Ising model on the 1/5-depleted square lattice, with J₁, J₁′, J₂′, Y and h

The infinite 1/5-depleted square lattice consists of the integer points (x, y) with x + 2y not divisible by 5, with metric R² = x² + y². Each site has a spin σ = ±1, and H = Σ J σᵢσⱼ + Σ Y σᵢσⱼσₖσₗ − Σ h σᵢ, counting each pair once, with couplings labelled by symmetry class. Y acts on every image of the square (1,0), (2,0), (1,1), (2,1) (1/4 per site).

class | R² | example | pairs per site
1 | 1 | (1,0) to (2,0) | 1
1′ | 1 | (0,1) to (1,1) | 1/2
2′ | 2 | (1,0) to (2,1), ends share 2 class-1 neighbours | 1/2

Bound the ground-state energy per site, E₀, for (J₁, J₁′, J₂′, Y, h) = (6, 3, 1, 1, 14), (4, −4, 3, −1, 9) and (−4, 2, −2, 1, 1).

With spatial averages M = ⟨σ⟩, C = ⟨σᵢσⱼ⟩ and U = ⟨σᵢσⱼσₖσₗ⟩, the energy per site is E = J₁C₁ + (1/2)J₁′C₁′ + (1/2)J₂′C₂′ + (1/4)YU − hM. An inequality that holds in every state of a small cluster can be averaged over all the cluster's symmetry images. That makes it a linear constraint on these moments in any configuration, periodic or not. Below, a, b, c, … are the values on a cluster's sites, in order, and brackets give the classes of their pairs. Each step adds a constraint that the last optimum violates, and minimizes E again. The steps were picked from a wider search, with the final certificate known.

For (6, 3, 1, 1, 14), E = −14M + 6C₁ + (3/2)C₁′ + (1/2)C₂′ + (1/4)U. Term by term, E ≥ −89/4 at the moments (M, C₁, C₁′, C₂′, U) = (1, −1, −1, −1, −1).
On the pair a (1,0), b (2,0) [in class 1], L₁ = ⟨(1−a)(1−b)⟩ = 1 − 2M + C₁ ≥ 0. It was −2 at the last optimum; now linear programming gives E ≥ −41/4 at (1, 1, −1, −1, −1).
On (0,1), (1,1) [in class 1′], L₂ = ⟨(1−a)(1−b)⟩ = 1 − 2M + C₁′ ≥ 0. It was −2; now E ≥ −33/4 at (0, −1, −1, −1, −1).
On the right triangle a (1,0), b (2,0), c (1,1) [ab, ac in class 1; bc in 2′], ⟨(a+b+c)²⟩ = 3 + 4C₁ + 2C₂′ ≥ 1, as the sum is odd, so L₃ = 1 + 2C₁ + C₂′ ≥ 0. It was −2; now E ≥ −31/4 at (1/2, 0, 0, −1, −1).
On (1,0), (2,1) [in class 2′], L₄ = ⟨(1−a)(1−b)⟩ = 1 − 2M + C₂′ ≥ 0. It was −1; now E ≥ −91/12 at (1/3, −1/3, −1/3, −1/3, −1).
On the square a (1,0), b (2,0), c (1,1), d (2,1) [ab, ac, bd, cd in 1; ad, bc in 2′], ⟨(a+b+c+d−1)²⟩ = 5 − 8M + 8C₁ + 4C₂′ ≥ 1, so L₅ = 1 − 2M + 2C₁ + C₂′ ≥ 0. It was −2/3; now E ≥ −29/4 at (1/2, 0, 0, 0, −1).
The certificate is E + 29/4 = 5L₁ + (3/2)L₂ + (1/2)L₅ + (1/4)(1 + U), in which no term is negative. From above, a search of periodic cells suggests σ = −1 only where 2x − y ≡ 2 mod 5 (4-site cell). Per cell 2 of 4, 1 of 2 and 1 of 2 pairs are antiparallel, which matches the optimum, so E₀ = −29/4.
Relative to the ordering energy (a uniformly random configuration’s energy minus this one’s), 29/4, the gap went 207%, 41%, 14%, 6.9%, 4.6%, 0, and dropping one constraint reopens it to 69% (L₁), 28% (L₂) or 4.6% (L₅). For general couplings the multipliers are (h − J₁′ − J₂′)/2 on L₁, J₁′/2 on L₂, (J₂′ + h − 2J₁ − J₁′)/4 on L₄, (2J₁ + J₁′ + J₂′ − h)/4 on L₅ and Y/4 on (1 + U). Varying J₂′ alone, the proof holds for 1 ≤ J₂′ ≤ 11.

For (4, −4, 3, −1, 9), E = −9M + 4C₁ − 2C₁′ + (3/2)C₂′ − (1/4)U. With L₁ to L₅, E ≥ −27/4 at (1/2, 0, 1, 0, 1).
On the square a (1,0), b (2,0), c (1,1), d (2,1), add these lines, whose means follow the arrows:
  −2(a + b + c + d) → −8M
  ab + ac + bd + cd → 4C₁
  ad + bc → 2C₂′
  −abcd → −U
Over 2⁴ states the least sum is −3, so L₆ = 3 − 8M + 4C₁ + 2C₂′ − U ≥ 0. It was −2; now E ≥ −25/4 at (1/2, 0, 1, 0, −1).
The certificate is E + 25/4 = (5/2)L₁ + (3/4)L₄ + (1/4)L₅ + (1/4)L₆ + 2(1 − C₁′). Take σ = −1 only where 3x + y ≡ 2, 3 mod 10 (8-site cell). Per cell 4 of 8, 0 of 4 and 2 of 4 pairs are antiparallel, which matches the optimum, so E₀ = −25/4.
Relative to the ordering energy, 25/4, the gap went 8.0%, 0, and dropping one constraint reopens it to 16% (L₁), 8.0% (L₄) or 8.0% (L₆). Dropping just L₅ costs nothing. As C₂′ = −L₁ + (1/2)L₄ + (1/2)L₅, any configuration within ε of E₀ has −(2/5)ε ≤ C₂′ ≤ 2ε.

For (−4, 2, −2, 1, 1), E = −M − 4C₁ + C₁′ − C₂′ + (1/4)U. With L₁ to L₆, E ≥ −25/4 at (0, 1, −1, 1, −1).
On the sites of L₆, add:
  −(ad + bc) → −2C₂′
  abcd → U
Over 2⁴ states the least sum is −1, so L₇ = 1 − 2C₂′ + U ≥ 0. It was −2; now E ≥ −23/4 at (0, 1, −1, 1, 1).
The certificate is E + 23/4 = (1/2)L₂ + (1/4)L₇ + 4(1 − C₁) + (1/2)(1 + C₁′) + (1/2)(1 − C₂′). Take σ = −1 only where 3x + y ≡ 1, 2, 8, 9 mod 10 (8-site cell). Per cell 0 of 8, 4 of 4 and 0 of 4 pairs are antiparallel, which matches the optimum, so E₀ = −23/4.
Relative to the ordering energy, 23/4, the gap went 8.7%, 0, and dropping one constraint reopens it to 17% (L₂) or 8.7% (L₇). The simpler choice of σ = +1 everywhere has moments (1, 1, 1, 1, 1), so the certificate's nonzero term is 1 + C₁′ = 2, and it lies (1/2)·2 = 1 above the lower bound.

The searches whose results were kept took 0.3 s.